A one-dimensional cluster ABC with contact forces

The real line holds one particle A of mass 9, one particle B of mass 2 and one particle C of mass 1. H = Σpᵢ²/2mᵢ + Σgᵢⱼδ(xᵢ − xⱼ) over three pairs (ħ = 1), where g(AB) = 0, g(AC) = −1 and g(BC) = −1. Is ABC stable, and where is the bottom E of its spectrum?

Decimal bounds, including those on the margin of stability, are rounded outwards (lower ones down, upper ones up). Percentages come from the printed bounds.

A pair of reduced mass μ has the cusp exp(−κ|x|), with κ = −μg: κ(AB) = 0 × 18/11 = 0, κ(AC) = 1 × 9/10 = 9/10 and κ(BC) = 1 × 2/3 = 2/3. So AC is bound at −½ × 9/10 × 1 = −9/20 and BC is bound at −½ × 2/3 × 1 = −1/3.

Hall–Post: the internal kinetic energy is the sum of the pairs' relative ones with weights (mᵢ + mⱼ)/12, and each weight divides that pair's energy. That gives E ≥ −(9/20)/(5/6) − (1/3)/(1/4) = −281/150 ≥ −1.8734.

Barta: E is at least the least Hψ/ψ of any positive ψ. The product ψ of the three cusps cancels every δ, and decays in each gap at the rate a = Σκ of the pairs spanning it. With vᵢ = −∂ᵢ ln ψ/mᵢ, the three orderings up to reflection have
ordering | a | v | Hψ/ψ = −Σ½mv² | probability
ABC | 9/10, 47/30 | −1/10, −1/3, 47/30 | −9/200 − 1/9 − 2209/1800 = −83/60 | 10/47
ACB | 9/10, 2/3 | −1/10, 7/30, 1/3 | −9/200 − 49/1800 − 1/9 = −11/60 | 1/2
BAC | 2/3, 47/30 | −1/3, −1/10, 47/30 | −1/9 − 9/200 − 2209/1800 = −83/60 | 27/94
The least value, in ABC and BAC, proves E ≥ −83/60 ≥ −1.3834. The probabilities go as 1/Πa, and averaging gives E ≤ −47/60 ≤ −0.7833.

The v need not be a gradient. Squaring ∂ᵢ + mᵢvᵢ proves E ≥ −max Σ½mv² whenever the separation speeds of two neighbours, before and after their exchange, add up to at least −2g: 0 for AB, 2 for AC and 2 for BC. The optimum rounds to this, with v reversed and negated in mirror images.
ordering | v | Σ½mv²
ABC | −0.08, −0.29, 1.3 | 0.9579
ACB | −0.22, 0.4, 0.81 | 0.9539
BAC | −0.29, −0.08, 1.3 | 0.9579
In BAC, for instance, BA has 0.21 − 0.21 = 0 with ABC and AC has 1.38 + 0.62 = 2 with BCA. Hence E ≥ −0.9579.

For an upper bound, let the rate in a gap depend freely on the two groups that it separates: a = 1.3 for A–BC, 0.99 for B–AC and 1.4 for C–AB.
ordering | probability | v | Σ½mv² | contacts Σga
ABC | 0.2683 | −13/90, −0.05, 1.4 | 1.076 | −1.4
ACB | 0.3794 | −13/90, 0.31, 0.495 | 0.3870 | −1.3 − 0.99 = −2.29
BAC | 0.3523 | −0.495, −41/900, 1.4 | 1.234 | −1.4
The unrounded entries give E ≤ −0.8671, and sums of 3, 8 and 24 such functions give −0.8812, −0.8902 and −0.8921 (0.62 s).

Against E ≤ −0.8921, relative gaps are 110% for Hall–Post, 55% for Barta and 7.3% for the unrounded v, whose bound is −0.9569 (8 ms). Uncertified, the optimum's multipliers (and the trial state) give probability 0.408 (0.377) to BAC, 0.264 (0.346) to ACB and 0.328 (0.277) to ABC, while ⟨δ⟩ is 0.47 (0.64) for AB, 1.06 (1.00) for AC and 0.85 (0.78) for BC.

Thresholds are −9/20 for B + AC, −1/3 for A + BC and 0 for C + AB. So ABC is stable, by at least 0.4421 and at most 0.5069, against B + AC.